Band minimum with Rashba spin–orbit coupling and a Zeeman term, in a hexagonal lattice with plane group p3

A spin-½ particle in the infinite plane has H = p² + p₁σy − p₂σx + 0.4 σz + V, where p₁ and p₂ are the components of −i∇ along ∇x and across it (on the side of ∇y), and

V = −0.3 C₁ + 0.2 C₂ − 0.1 C₃
C₁ = sin x − sin y − sin(x − y)
C₂ = cos(2x − y) + cos(x − 2y) + cos(x + y)
C₃ = sin(2x − y) − sin(x − 2y) − sin(x + y)

The coordinates are the phases bᵢ·r of the cell's reciprocal basis, so ∇² = ∂x² + ∂x∂y + ∂y², with energies in units of ħ²b₁²/2m. Reciprocal vectors G = (h, j) have integer entries, and |G|² = h² + hj + j². Bound its least energy E₁ over all Bloch vectors.

Bounds are rounded outwards (lower ones down, upper ones up), and squared distances are rounded up. Percentages come from the printed numbers.

Term by term V ≥ −(0.3×3 + 0.2×3 + 0.1×3) = −1.8, and subdividing the cell proves V ≥ v = −0.681. First bound E₀, the least energy of p² + V, whose eigenfunction is positive and so fully symmetric.

function | t = p² | mean square
f₁ = 1 | 0 | 1
f₂ = cos x + cos y + cos(x − y) | 1 | 3/2
f₃ = sin x − sin y − sin(x − y) | 1 | 3/2
f₄ = cos(2x − y) + cos(x − 2y) + cos(x + y) | 3 | 3/2
f₅ = sin(2x − y) − sin(x − 2y) − sin(x + y) | 3 | 3/2
f₆ = cos 2x + cos 2y + cos(2x − 2y) | 4 | 3/2
f₇ = sin 2x − sin 2y − sin(2x − 2y) | 4 | 3/2
f₈ = cos(3x − y) + cos(2x − 3y) + cos(x + 2y) | 7 | 3/2
f₉ = sin(3x − y) − sin(2x − 3y) − sin(x + 2y) | 7 | 3/2
f₁₀ = cos(3x − 2y) + cos(2x + y) + cos(x − 3y) | 7 | 3/2
f₁₁ = sin(3x − 2y) − sin(2x + y) − sin(x − 3y) | 7 | 3/2

C₁f₁ = f₃
C₂f₁ = f₄
C₃f₁ = f₅
Vf₁ = −0.3 f₃ + 0.2 f₄ − 0.1 f₅
C₁f₃ = (3/2) f₁ − f₂ + f₄ − (1/2) f₆
C₂f₃ = f₃ − f₇ + (1/2) f₉ − (1/2) f₁₁
C₃f₃ = −(1/2) f₈ + (1/2) f₁₀
Vf₃ = −0.45 f₁ + 0.3 f₂ + 0.2 f₃ − 0.3 f₄ + 0.15 f₆ − 0.2 f₇ + 0.05 f₈ + 0.1 f₉ − 0.05 f₁₀ − 0.1 f₁₁

Orthogonal to f₁ and f₃, p² + V ≥ t + v ≥ 1 − 0.681 = 0.319. So E = −0.137 is a lower bound if the Schur complement of p² + V − E on f₁ and f₃ is nonnegative. Each other function lowers that by at most the product of its couplings over t + v − E, which leaves [[a, b], [b, c]], with
a = 0.137 − 0.075/2.456 ≥ 0.1064
c = 2.0055 − 0.135/0.456 − 0.135/2.456 − 0.09375/3.456 − 0.0375/6.456 ≥ 1.6215
|b| = |−0.45 + 0.09/2.456| ≤ 0.4134
As a > 0 and ac ≥ b², E₀ ≥ −0.137. From above, f₁ + u f₃ has energy (−0.9 u + 1.8 u²)/(1 + 1.5 u²), and u = 0.23 gives E₀ ≤ −0.103. More functions give −0.1225 ≤ E₀ ≤ −0.1224.

Without V the least energy is min [p² − √(p² + 0.16)] = −0.41, so E₁ ≥ −1.091. Multiplying the minimizing spinor plane wave by that eigenfunction gives E₁ ≤ E₀ − 0.41 ≤ −0.532. Completing squares, H = (p₁ + 0.5σy)² + (p₂ − 0.5σx)² − 0.5 + 0.4σz + V. A gauge field, even a matrix one, can't bring the kinetic energy below that of the spinor's modulus, so this diamagnetic inequality gives E₁ ≥ E₀ − 0.5 − 0.4 ≥ −1.023. Or give a share s of p² to the spin terms and the rest to V, and add the two parts' least energies. These rows include the best of s = 0.1, 0.2, …, 0.9:

s | spin part ≥ | lattice part ≥ | E₁ ≥
0.5 | −0.580 | −0.195 | −0.775
0.7 | −0.470 | −0.251 | −0.721
0.9 | −0.422 | −0.362 | −0.784

V's symmetries, with the spin turned to match, leave 1/3 of the zone, a polygon with corners Γ = (0, 0), M′ = (1/2, −1/2), M = (0, 1/2), K′ = (2/3, −1/3) and K = (1/3, 1/3). Keep 74 spinor waves, and use H ≥ p² − |p| − 1.081 on the rest, with |p| ≥ |G| − max |k|, in a Schur complement at energy 0.4, to get a lower matrix. Cut the domain into cells, and let μ be the lower matrix's least eigenvalue at k, which is at most the lowest band there. For any point c, μ − |k − c|² is concave in k, so its least value at the corners bounds the whole cell. With rounded entries, eight triangles give E₁ ≥ −0.688:

corners | μ there | c | squared distance to c | least difference
Γ, M, (1/6, 1/6) | −0.600, −0.624, −0.618 | (0, 0.27) | 0.073, 0.053, 0.022 | −0.677
Γ, (1/3, −1/6), (1/6, 1/6) | −0.600, −0.613, −0.618 | (0.19, 0.01) | 0.039, 0.027, 0.022 | −0.640
Γ, M′, (1/3, −1/6) | −0.600, −0.624, −0.613 | (0.27, −0.27) | 0.073, 0.053, 0.022 | −0.677
(1/6, 1/6), M, K | −0.618, −0.624, −0.632 | (0.18, 0.35) | 0.037, 0.028, 0.022 | −0.655
(1/6, 1/6), (1/3, −1/6), K | −0.618, −0.613, −0.632 | (0.33, 0.1) | 0.021, 0.071, 0.056 | −0.688
(1/3, −1/6), M′, K′ | −0.613, −0.624, −0.619 | (0.51, −0.36) | 0.035, 0.022, 0.030 | −0.649
(1/3, −1/6), (1/2, 0), K | −0.613, −0.624, −0.632 | (0.33, 0.1) | 0.071, 0.022, 0.056 | −0.688
(1/3, −1/6), K′, (1/2, 0) | −0.613, −0.619, −0.624 | (0.51, −0.16) | 0.033, 0.028, 0.025 | −0.649

Ritz's value at K gives E₁ ≤ −0.63177. The slack is the distance to the best upper bound, as a share of E₀ − E₁ ≈ 0.509. Now bisect the worst cell repeatedly, each half keeping its parent's bound if that is better. Here the corner values and distances aren't rounded.

method | E₁ ≥ | slack | time
diamagnetic | −1.023 | 77% | –
sharing, s = 0.7 | −0.721 | 18% | –
three triangles | −0.729 | 19% | 16 ms
eight triangles | −0.686 | 11% | 59 ms
30 triangles | −0.6371 | 1.0% | 0.3 s
120 triangles | −0.63190 | 0.026% | 1.1 s

So −0.63190 ≤ E₁ ≤ −0.63177. At Γ the band is at least −0.600, so the minimum isn't there. The spin terms gain between 1.24 and 1.25 times what they do without V. At other couplings:

spin–orbit terms times | E₀ − E₁ | without V | a near-best k
0.5 | [0.413, 0.414] | 0.400 | (0, 0)
1 | [0.509, 0.510] | 0.410 | (0.33, 0.33)
1.5 | [0.771, 0.772] | 0.634 | (0.33, 0.33)